Cutting planes from counting electrons and coupling spins: 5 electrons in 5 orbitals of H₃C···H···N=CH₂ with H1 1.78 Å from C2 and 1.06 Å from N

The reacting complex H₃C···H···N=CH₂, with H1 1.78 Å from C2 and 1.06 Å from N, in a straight line. Bond lengths in Å: N–C7 1.25. We keep 5 electrons in 5 localized ROHF/6-31G* orbitals of the doublet, and freeze the other 20. Filled in the mean field: 1 = σ(N–C7), 2 = σ(H1–N). Half filled: 3 = sp(C2). Empty: 4 = σ*(H1–N), 5 = σ*(N–C7).

H = Σ h_pq E_pq + ½ Σ (pq|rs)(E_pq E_rs − δ_qr E_ps), where E_pq = a_p†a_q + b_p†b_q, and a and b annihilate up and down electrons. Our bounds are for this finite model, defined by these rounded integrals, with h_pq = h_qp, (pq|rs) = (qp|rs) = (rs|pq) and all others zero. Repulsion integrals under 10 were replaced by their mean field. All energies are in millihartree.
h11 = −3048, h22 = −2739, h33 = −1453, h44 = −1677, h55 = −1509, h12 = −210, h13 = 16, h14 = 66, h15 = −267, h23 = 167, h24 = 182, h25 = −41, h34 = −262, h35 = 4, h45 = 61
(11|11) = 847, (11|22) = 484, (11|33) = 214, (11|44) = 451, (11|55) = 737, (22|22) = 731, (22|33) = 312, (22|44) = 666, (22|55) = 469, (33|33) = 560, (33|44) = 354, (33|55) = 208, (44|44) = 664, (44|55) = 440, (55|55) = 702
(12|12) = 24, (14|14) = 20, (15|15) = 158, (23|23) = 32, (24|24) = 164, (25|25) = 20, (34|34) = 46, (45|45) = 19
(11|13) = 18, (11|15) = 55, (11|23) = −72, (11|24) = −116, (11|25) = 27, (11|34) = 74, (22|12) = 36, (22|13) = −10, (22|14) = −33, (22|15) = 103, (22|23) = −74, (22|24) = −19, (22|34) = 79, (33|13) = −13, (33|15) = 21, (33|23) = 51, (33|24) = 36, (33|34) = −74, (44|12) = 21, (44|14) = −24, (44|15) = 101, (44|23) = −45, (44|24) = 19, (44|34) = 61, (55|13) = 16, (55|15) = 40, (55|23) = −68, (55|24) = −115, (55|25) = 18, (55|34) = 71, (55|45) = 15
(12|14) = −19, (12|15) = 12, (12|25) = 14, (12|45) = −15, (14|25) = −13, (14|45) = 16, (15|23) = −23, (15|24) = −50, (15|34) = 24, (15|45) = 10, (23|24) = 43, (23|34) = −27, (24|34) = −24, (24|45) = −10, (25|45) = −17

How far can a lower bound on the energy E of the lowest doublet be raised by linear inequalities that can be derived by hand, with no new matrix conditions? The variational 2-RDM (two-electron reduced density matrix) lower bound, or bootstrap, is a semidefinite program. Its unknowns are the one- and two-body moments (expectation values), and it minimizes ⟨H⟩ under conditions that the true state meets. The moments that it finds, the minimizer, need not be those of any state. They can be taken real, and averaged over spin rotations. For an open shell, averaging over rotations makes the program smaller but the bound weaker. We start with the sum rules ⟨N⟩ = 5, ⟨E_pq N⟩ = 5⟨E_pq⟩ and ⟨S²⟩ = ¾, and with ⟨O†O⟩ ≥ 0 for every O that removes two electrons (the P condition), adds two (Q) or moves one (G). At each step we try several further conditions, and keep the cheapest that gains at least half as much as the best.

For orbital 1, say, α1 = a1†a1, β1 = b1†b1, α1′ = 1 − α1, n1 = E11, m1 = 2 − n1, S1 is its spin, and s1 and d1 project on single and double occupation. A configuration lists the number of electrons in each orbital. The upper bound comes from a truncated configuration-interaction (CI) trial state, here CI in the configurations 22100, 20120, 02102, 21110, 20210, 11111, 21020, 21200, 11201, 12011, 11120 and 20102, at −8569.659. Its main configurations, with their weights rounded down, are 22100 98.6%, 20120 0.68%, 02102 0.28%, 21110 0.14%, 20210 0.08%, 11111 0.08%. We build several such states with the help of full CI, which is affordable here, and pick one with a small error. Full CI also guides the search, by showing how much is left to gain. Numbers are computed in floating point unless they are called proved. Proved bounds are rounded outwards. Unproved energies and gains can be off by 1 in their last digit, as we round them so that they add up. Working uses the printed numbers, an expectation value given without working uses the unrounded moments, and a 0 may be a small number rounded.

Step 1. P, Q and G give −8572.400, which leaves a gap of 2.741. We show a few of the moments, rounded, in units of 10⁻⁴. We mostly pick ones that differ a lot from the trial state's, or that a test below depends on.
moment | meaning | trial state | minimizer
d4 | σ*(H1–N) doubly occupied | 71 | 90
d5 | σ*(N–C7) doubly occupied | 29 | 34
S1·S3 | spin correlation of σ(N–C7) and sp(C2) | 0 | 15
S3·S4 | spin correlation of sp(C2) and σ*(H1–N) | −9 | −33
S3·S5 | spin correlation of sp(C2) and σ*(N–C7) | 0 | 15
E42 | an electron from σ(H1–N) to σ*(H1–N) | 60 | 51
E42² | a pair from σ(H1–N) to σ*(H1–N) | −1644 | −1727
Against the trial state, the minimizer changes the terms of H that move no electrons by +3.96. Among the others, it saves most on moving an electron from σ(H1–N) to σ*(H1–N) (−1.65), then a pair from σ(H1–N) to σ*(H1–N) (−1.37), then a pair from σ(N–C7) to σ*(N–C7) (−1.18).

To find the numbered tests, we scan thousands of simple inequalities at the minimizer, and pick a few that it breaks, favouring short ones with a large estimated gain. For contrast, we sometimes add one that it meets.

(1) X = α1′ + α3 + β5 − β1′ − α5 takes integer values, so X(X − 1) ≥ 0.
⟨½X(X − 1)⟩ = ⟨β1′ + α5 − α1′β1′ + α1′α3 − β1′α3 − α1′α5 + β1′α5 + α1′β5 − β1′β5 − α3α5 + α3β5 − α5β5⟩ = 42 + 41 − 34 + 15 − 25 − 41 + 34 + 34 − 41 − 24 + 13 − 34 = −20, which is impossible. The trial state gives 2.1.

(2) The spin of sp(C2) can couple to σ*(H1–N) only while that holds one electron, and S3·S4 is −¾ in a singlet and ¼ in a triplet. So S3·S4 ≥ −¾ s4.
⟨¾ s4 + S3·S4⟩ = ¾(9) + (−33) = −26.25, which is impossible. The trial state gives 16.5. Mixing in 26.25/42.75 ≈ 61% of the trial state would repair it, so alone it can close at most that much of the gap.

(3) W = S1·S5 − S3·S5 vanishes unless σ*(N–C7) has an unpaired electron. If only orbital 1 has one too, W ≥ −¾, and if only 3 has, W ≥ −¼. If both have, W is 0 in the quartet and ±½√3 in the doublets. So, rounding down, W ≥ −⅞ s5.
⟨⅞ s5 + S1·S5 − S3·S5⟩ = ⅞(14) + (−11) − 15 = −13.75, which is impossible. The trial state gives 2.9. So alone it can close at most 13.75/16.65 ≈ 83% of the gap.

A condition's cost is its number of Lagrange multipliers: one for an equation or inequality, and r(r + 1)/2 for each spin block with r rows, which makes 1000 for P, Q and G. Its gain is the rise in the bound when we add it and solve again.
condition | cost | gain
(1) alone | 1 | 0.125
(2) alone | 1 | 0.068
(3) alone | 1 | 0.059
(2) for every choice of orbitals | 20 | 0.078
(1) for every choice of orbitals | 30 | 0.125
(3) for every choice of orbitals | 60 | 0.170
We keep (1) alone, and the gap falls to 2.616.

Step 2.
moment | meaning | trial state | minimizer
m1n5 | holes in σ(N–C7) times electrons in σ*(N–C7) | 125 | 146
n4n5 | electrons in σ*(H1–N) times electrons in σ*(N–C7) | 10 | 57
S2·S3 | spin correlation of σ(H1–N) and sp(C2) | −5 | 9
S2·S5 | spin correlation of σ(H1–N) and σ*(N–C7) | 2 | 7
E42 | an electron from σ(H1–N) to σ*(H1–N) | 60 | 51

(4) X = α1′ + β1′ + α4 − α5 − β5 takes integer values, so X(X − 1) ≥ 0.
⟨½X(X − 1)⟩ = ⟨α5 + β5 + α1′β1′ + α1′α4 + β1′α4 − α1′α5 − β1′α5 − α1′β5 − β1′β5 − α4α5 − α4β5 + α5β5⟩ = 40 + 40 + 33 + 8 + 10 − 40 − 33 − 33 − 40 − 13 − 15 + 34 = −9, which is impossible. The trial state gives 1.6. So alone it can close at most 9/10.6 ≈ 85% of the gap.

(5) The spin of σ(H1–N) can couple to σ*(N–C7) only while that holds one electron. So S2·S5 ≤ ¼ s5.
⟨¼ s5 − S2·S5⟩ = ¼(13) − 7 = −3.75, which is impossible. The trial state gives 0.9. So alone it can close at most 3.75/4.65 ≈ 81% of the gap.

(6) While σ(H1–N) holds one electron, the other orbitals have spin 0 or 1, to make ½ in all. Then S2·S = ½(S² + S2² − (S − S2)²) is ¾ or −¼. So S2·S ≤ ¾ s2.
⟨S2·S⟩ = ⟨¾ s2 + S1·S2 + S2·S3 + S2·S4 + S2·S5⟩ = ¾(20) + (−8) + 9 + 1 + 7 = 24
⟨¾ s2 − S2·S⟩ = ¾(20) − 24 = −9, which is impossible. The trial state gives 9.1. So alone it can close at most 9/18.1 ≈ 50% of the gap.

condition | cost | gain
(4) alone | 1 | 0.079
(5) alone | 1 | 0.028
(6) alone | 1 | 0.023
(6) for every choice of orbitals | 5 | 0.024
(5) for every choice of orbitals | 20 | 0.032
(2) for every choice of orbitals | 20 | 0.014
(4) for every choice of orbitals | 30 | 0.079
(3) for every choice of orbitals | 60 | 0.064
We keep (4) alone, and the gap falls to 2.537.

Step 3.
moment | meaning | trial state | minimizer
d5 | σ*(N–C7) doubly occupied | 29 | 33
n4n5 | electrons in σ*(H1–N) times electrons in σ*(N–C7) | 10 | 43
S2·S3 | spin correlation of σ(H1–N) and sp(C2) | −5 | 7
S3·S5 | spin correlation of sp(C2) and σ*(N–C7) | 0 | 7
E42 | an electron from σ(H1–N) to σ*(H1–N) | 60 | 56

(7) Let T = S3 + S4, the spin of sp(C2) and σ*(H1–N), and R = S − T. They must couple to spin ½, so T·S = ½(S² + T² − R²) is 0 if T² = 0, and otherwise has these ranges: T² = ¾, −¼ to ¾; T² = 2, −½ to 1. So T² − T·S ≥ 0.
⟨T·R⟩ = ⟨S1·S3 + S2·S3 + S3·S5 + S1·S4 + S2·S4 + S4·S5⟩ = −5 + 7 + 7 + 4 + 2 + (−3) = 12
With T·S = T² + T·R, ⟨T² − T·S⟩ = ⟨−T·R⟩ = −12, which is impossible. The trial state gives 8.6. So alone it can close at most 12/20.6 ≈ 58% of the gap.

(8) W = S1·S5 − S2·S5 vanishes unless σ*(N–C7) has an unpaired electron. If only orbital 1 has one too, W ≥ −¾, and if only 2 has, W ≥ −¼. If both have, W is 0 in the quartet and ±½√3 in the doublets. So, rounding down, W ≥ −⅞ s5.
⟨⅞ s5 + S1·S5 − S2·S5⟩ = ⅞(14) + (−10) − 6 = −3.75, which is impossible. The trial state gives 0.7. So alone it can close at most 3.75/4.45 ≈ 84% of the gap.

(9) Let T = S1 + S3 + S4, the spin of σ(N–C7), sp(C2) and σ*(H1–N), and X = s3 − s1 − s4. If just 3 is singly occupied, X = 1 and a spin is left over, so T² ≥ ¾. Otherwise X ≤ 0. So T² ≥ ¾X.
⟨T² − ¾X⟩ = ⟨(3/2) s1 + (3/2) s4 + 2 S1·S3 + 2 S1·S4 + 2 S3·S4⟩ = (3/2)(16) + (3/2)(14) + 2(−5) + 2(4) + 2(−17) = 9, so it holds. The trial state gives 57.

A triangle inequality says that the probabilities of an occupation pattern on three spin orbitals and of its opposite have a nonnegative sum.
condition | cost | gain
(7) alone | 1 | 0.025
(8) alone | 1 | 0.031
(7) and (8) | 2 | 0.051
(7) for every choice of orbitals | 10 | 0.027
(5) for every choice of orbitals | 20 | 0.016
(9) for every choice of orbitals | 30 | 0.000
(8) for every choice of orbitals | 60 | 0.038
(3) for every choice of orbitals | 60 | 0.038
all triangle inequalities | 240 | 0.047
We keep (8) alone, and the gap falls to 2.506.

Step 4. The unit is now 10⁻⁵.
moment | meaning | trial state | minimizer
m1n5 | holes in σ(N–C7) times electrons in σ*(N–C7) | 1251 | 1453
m2n5 | holes in σ(H1–N) times electrons in σ*(N–C7) | 121 | 359
n4n5 | electrons in σ*(H1–N) times electrons in σ*(N–C7) | 105 | 445
S2·S3 | spin correlation of σ(H1–N) and sp(C2) | −54 | 62
E42 | an electron from σ(H1–N) to σ*(H1–N) | 597 | 576
Against the trial state, the minimizer changes the terms of H that move no electrons by +3.37. Among the others, it saves most on moving an electron from σ(H1–N) to σ*(H1–N) (−1.58), then a pair from σ(H1–N) to σ*(H1–N) (−1.44), then two electrons from σ(N–C7) and σ(H1–N) to σ*(H1–N) and σ*(N–C7) (−0.96).

(10) X = α1′ + α2′ − α5 takes integer values, so X(X − 1) ≥ 0.
⟨½X(X − 1)⟩ = ⟨α5 + α1′α2′ − α1′α5 − α2′α5⟩ = 403 + 65 − 397 − 80 = −9, which is impossible. The trial state gives 0.

condition | cost | gain
(10) alone | 1 | 0.014
(10) for every choice of orbitals | 10 | 0.019
(3) for every choice of orbitals | 60 | 0.007
all triangle inequalities | 240 | 0.043
We keep all triangle inequalities, and the gap falls to 2.463.

One more scan finds no promising inequality that differs much from the earlier tests, so we stop.

Erdahl's T1 condition is ⟨O†O + OO†⟩ ≥ 0 for any sum O of products of three annihilators. The three-body terms cancel. T2 is like T1, but for products of a creator followed by two annihilators. T2′ extends T2 by letting each of its two squares add its own single annihilators, on any of the same orbitals, to O.
These four additions cost 243, and close 10% of the gap. Leaving out each addition in turn would lose 0.000, 0.000, 0.027 and 0.043. So (1), for one, could now be dropped. For comparison, P, Q and G would leave 0.628 with all of T1 at a cost of 875, or 0.482 with all of T2′ at a cost of 10455. On top of all of T2′, our inequalities would add next to nothing.

For the member of the multiplet with Sz = S, which S₊ annihilates, instead of the average over rotations, P, Q and G alone would cost 2795 and leave an energy gap of 1.259.

For the conditions that we kept, the Lagrange multipliers write H as a constant plus terms with nonnegative expectation values (a sum-of-squares certificate, too long to print). Rounding them and the trial state, checking in exact arithmetic and rounding the result outwards proves −8572.122 ≤ E ≤ −8569.658.
Evaluating the certificate in the trial state shows where the remaining gap is, rounded so as to add up: 0.454 in P, 0.268 in Q, 1.664 in G, 0.010 in (8) and 0.067 in all triangle inequalities. The other conditions have under 0.001 each. Full CI gives −8570.123, so 0.464 of the gap is the trial state's own error.